Quantum bond vibrations in a C₁₅H₁₃⁻ skeleton with one five-membered ring and one six-membered ring

In a Su–Schrieffer–Heeger model without Coulomb terms, 16 π electrons in all, each of spin ½, move on 15 carbon atoms, bonded along 1–2–3–4–5–6–7–8–9–10–11–12–13, 5–15–14–8, 7–11. The one-electron matrix h has −t on each of the 16 bonds, and each t is the coordinate of its own untruncated oscillator, with the potential (t − 1)²/κ and the quantum ω. In units of an unstrained bond's hopping, κ = 0.4 and ω = 0.1. Enclose the ground energy E, counted from the free oscillators' zero-point energy.

Bounds are rounded outwards (lower ones down, upper ones up), and both terms of a bond's energy are rounded so as to lower it. The tables' gaps come from the printed numbers.

At t = 1, det(x + h) = (x − 1)(x + 1)(x¹³ − 15x¹¹ + 84x⁹ − 2x⁸ − 220x⁷ + 14x⁶ + 273x⁵ − 30x⁴ − 141x³ + 22x² + 21x − 4). The occupied Hückel levels are −2.418, −1.927, −1.568, −1.358, −1.000, −0.855, −0.471, −0.201, which before rounding give −19.597. A Lewis structure that doubles 2–3, 4–5, 6–7, 8–9, 10–11, 12–13, 14–15, at t = 1.4, gives E ≤ −7·2.4 = −16.8.

At any geometry the electrons' energy is at least −tr|X| + μ, with X = h − μ, and tr|X| ≤ tr(A + XA⁻¹X)/2 for every matrix A > 0. That is quadratic in the t's, so H lies above a set of softened harmonic oscillators. For μ = 0 and a diagonal A, each atom adds −A/2. A bond gains −ct², with c the mean of 1/A on its two atoms, and its ground energy is −c/(1 − κc) + (ω/2)(√(1 − κc) − 1).
A = 1.9, as in McClelland's bound, gives E ≥ −15·0.95 − 16(0.6667 + 0.0056) = −25.0068. Better, take A = 1.4 on the two atoms with one bond, 1.8 on the nine atoms with two bonds and 2.2 on the four atoms with three bonds:
two bonds of type 1–2: c = 40/63, 1 − κc = 47/63, energy −0.8511 − 0.0069
four bonds of type 2–2: c = 5/9, 1 − κc = 7/9, energy −0.7143 − 0.006
eight bonds of type 2–3: c = 50/99, 1 − κc = 79/99, energy −0.633 − 0.0054
two bonds of type 3–3: c = 5/11, 1 − κc = 9/11, energy −0.5556 − 0.0048
So E ≥ −(2·1.4 + 9·1.8 + 4·2.2)/2 − 2·0.858 − 4·0.7203 − 8·0.6384 − 2·0.5604 = −24.7252.

From above, relaxing the bonds to t = 1 + κp, with p the bond order, moves the levels to −2.96, −2.38, −1.98, −1.70, −1.30, −1.09, −0.65, −0.28, at an elastic cost of 2.555. From the unrounded levels, that determinant gives E ≤ −22.135, and mixing in states with one phonon and one electron–hole pair gives E ≤ −22.167 (30 ms). The unrounded levels' HOMO–LUMO gap goes from 0.701 to 0.995. The tables give upper minus lower bound relative to the upper bound's gain over Hückel, here 2.570. The choice A = |X|, with μ at the Fermi level, makes the inequality exact at one geometry. At the relaxed one its diagonal is 1.23, 1.72, 1.61, 1.59, 1.97, 1.56, 1.94, 1.95, 1.60, 1.64, 1.88, 1.71, 1.25, 1.64, 1.63. The first two rows are worked above, and each later bound is a separate certificate with a full matrix A.
A | E ≥ | gap
a number | −25.0068 | 110%
by number of bonds | −24.7252 | 100%
|X| with every t ≈ 1.24 | −22.360 | 7.5%
|X| at the relaxed geometry | −22.275 | 4.2%
optimized (40 ms) | −22.273 | 4.1%

At the relaxed geometry the comparison potential touches the true one and is convex, so for classical nuclei that geometry is the global minimum (to 10⁻⁶ in energy). The optimized A leaves frequencies of 0.74, 0.77, 0.77, 0.78, 0.79, 0.80, 0.81, 0.82, 0.84, 0.85, 0.86, 0.88, 0.88, 0.88, 0.89, 0.90 times ω. Against the determinant it loses 0.138, 1.0% of that in the potential's minimum and 99.0% in zero-point energy, while the phonon admixture gains 0.032. Uncertified:
bonds | Hückel p | relaxed t | mean t in the lower bound
1–2 | 0.87 | 1.36 | 1.36
2–3 | 0.48 | 1.17 | 1.17
3–4 | 0.79 | 1.33 | 1.33
4–5 | 0.45 | 1.16 | 1.17
5–6 | 0.64 | 1.26 | 1.26
5–15 | 0.54 | 1.21 | 1.21
6–7 | 0.60 | 1.23 | 1.23
7–8 | 0.49 | 1.20 | 1.20
7–11 | 0.50 | 1.20 | 1.20
8–9 | 0.55 | 1.22 | 1.22
8–14 | 0.55 | 1.21 | 1.21
9–10 | 0.68 | 1.27 | 1.27
10–11 | 0.59 | 1.24 | 1.24
11–12 | 0.46 | 1.17 | 1.17
12–13 | 0.88 | 1.36 | 1.36
14–15 | 0.74 | 1.30 | 1.30

one change | range of relaxed t | E ≥, relaxed A | E ≥, optimized A | E ≤ | gap
ω = 0.03 | as above | −22.177 | −22.177 | −22.145 | 1.3%
ω = 0.3 | as above | −22.552 | −22.540 | −22.223 | 12%
ω = 0.5 | as above | −22.830 | −22.798 | −22.270 | 20%
ω = 1 | as above | −23.525 | −23.414 | −22.364 | 38%
κ = 0.1 | 1.04 to 1.09 | −20.268 | −20.268 | −20.238 | 4.7%
κ = 0.2 | 1.09 to 1.18 | −20.938 | −20.937 | −20.880 | 4.4%
κ = 0.3 | 1.13 to 1.27 | −21.606 | −21.605 | −21.523 | 4.3%
κ = 1.2 | 1.40 to 2.13 | −27.626 | −27.621 | −27.370 | 3.2%
κ = 1.5 | 1.46 to 2.43 | −29.643 | −29.636 | −29.343 | 3.0%